Bounds on the strength of the ²B₃u → ²B₂g line of the tetrathiafulvalene radical cation

The tetrathiafulvalene radical cation, C₆H₄S₄⁺, has the SMILES C1=CSC(=C2SC=CS2)S1 when neutral, whose order numbers its heavy atoms. It is held planar, with these (y, z) in Å and their images under y → −y and z → −z: C1 (0.67, −3.14), S3 (−1.43, −1.62), C4 (0, −0.70). Hydrogens lie on the outer bisectors, with C–H = 1.09 Å. Ĥ is the Coulomb Hamiltonian of 11 of its 13 valence π electrons (92 electrons in all are frozen) in 9 orbitals: π₂² π₃² π₄² π₅² π₆² π₇¹ of Hartree–Fock (ROHF) in 6-31G, and the 3 virtual π combinations closest to the STO-3G space. Its rounded integrals define a finite-basis problem, not the continuum one. Energies are in mEh, with totals counted from E(ROHF) = −1818.989 Eh. The spin-averaged Fock levels are π₂ −709, π₃ −595, π₄ −585, π₅ −572, π₆ −507, π₇ −306 (18% each on C4 and C5), π₈ 38 (38% each on C4 and C5), π₉ 81 and π₁₀ 82. Percentages are uncertified weights of orbitals on atoms and, below, of vectors in excitations i → a of the ROHF determinant (only the largest are listed). The active orbitals are then relaxed to minimize the mean energy of the two states below (CASSCF), and keep their names.

ψ₀ is the lowest of 1512 ²B₃u states and ψ₁ the lowest of 1512 ²B₂g states (in D₂h), ω above it. Bound T = |⟨ψ₁|Σz|ψ₀⟩|, with the sum over electrons, in bohr, and this component's oscillator strength f = ⅔ωT² (ω in Eh), given sharp floors under the next level of each symmetry. The trial pairs φ₀, φ₁ start from the determinant with ROHF's occupations and its best combination of single excitations (rank 0/1), and are improved by the Ritz method in their Krylov spaces. Bounds are rounded outwards. Widths are taken from the printed bounds; other table entries, intermediate steps and diagnostics use unrounded values.

As an exception, the bounds on f come from the printed ones on T and ω. The sines s₀ and s₁ and the margin e are rounded up, and the percentage after “at least” down.

ψ₁ is 82% π₆ → π₇. The second levels, rounded down and proved by untimed Cholesky factorizations, are β = 120 for ²B₃u (72% π₃ → π₇) and 82 for ²B₂g (84% π₇ → π₈). Filling the highest eigenvalues of z in these orbitals, 5.97, 5.6, 3.03, 2.33, 0 and −2.33, with 11 electrons gives ‖Σz‖ ≤ 31.6.

A trial state with mean energy E and spread σ is within an angle tan θ ≤ σ/(β − E) of its target; call the resulting sines s₀ and s₁. Let t = |⟨φ₁|Σz|φ₀⟩|, and let Δ_j = √(‖Σz φ_j‖² − t²) be the size of whatever else the operator makes of φ_j. Splitting each ψ along and across its φ, Cauchy–Schwarz puts T within e = s₁Δ₀ + s₀Δ₁ + s₀s₁‖Σz‖ of t cos θ₀ cos θ₁.

At Krylov 6, tan θ₀ ≤ 3.272/(120 + 66.47) and tan θ₁ ≤ 9.213/(82 − 47.61), so s₀ = 0.0176 and s₁ = 0.259. There t = 1.649, Δ₀ = 2.94 (55% π₇ → π₈ and 18% π₅ → π₉) and Δ₁ = 3.98 (54% π₃ → π₇ and 18% π₆ → π₈). So e = 0.259×2.94 + 0.0176×3.98 + 0.0176×0.259×31.6 ≈ 0.98, and T lies between 0.9658×1.649 − e and 1.649 + e, in [0.6, 2.7]. Temple's corrections σ²/(β − E) are 0.0574 and 2.47, which put ω in [111.6, 114.2] about E₁ − E₀ = 114.08.
trial pair | dimensions | ms | t | Δ₀ | Δ₁ | s₀ | s₁ | T | ω | f
rank 0/1 | 1/9 | 0.3 | 1.755 | 3.09 | 4.32 | no bound, as E > β | – | – | – | –
Krylov 2 | 2/2 | 6 | 1.701 | 2.96 | 4.13 | 0.411 | 0.970 | [0, 19] | [−241, 157] | ≤ 38
Krylov 4 | 4/4 | 11 | 1.661 | 2.94 | 3.99 | 0.0704 | 0.642 | [0, 5.3] | [91, 116] | [0, 2.2]
Krylov 6 | 6/6 | 14 | 1.649 | 2.94 | 3.98 | 0.0176 | 0.259 | [0.6, 2.7] | [111.6, 114.2] | [0.02, 0.56]
Krylov 8 | 8/8 | 17 | 1.649 | 2.95 | 3.99 | 0.00758 | 0.112 | [1.25, 2.04] | [113.55, 114.01] | [0.11, 0.32]
Krylov 12 | 12/12 | 24 | 1.659 | 2.95 | 4.01 | 0.00158 | 0.0396 | [1.53, 1.79] | [113.915, 113.971] | [0.177, 0.244]
Krylov 16 | 16/16 | 31 | 1.675 | 2.94 | 4.01 | 0.000253 | 0.0282 | [1.59, 1.76] | [113.937, 113.965] | [0.192, 0.236]
Krylov 24 | 24/24 | 45 | 1.692 | 2.93 | 4.01 | 1.87×10⁻⁶ | 0.00161 | [1.6877, 1.6972] | [113.961, 113.962] | [0.2163, 0.2189]

At Krylov 24, 99.8% of e comes from the upper state's angle alone; the upper state is 35 below its β, and the lower one 186. T's interval, of first order in the errors, is 0.56% of its middle wide, while ω's, of second order, is 0.00088%. This space has no diffuse or outer correlating orbitals, so the real line can lie far from the model's. The starting pair gives f = 0.238, at least 8.7% too high.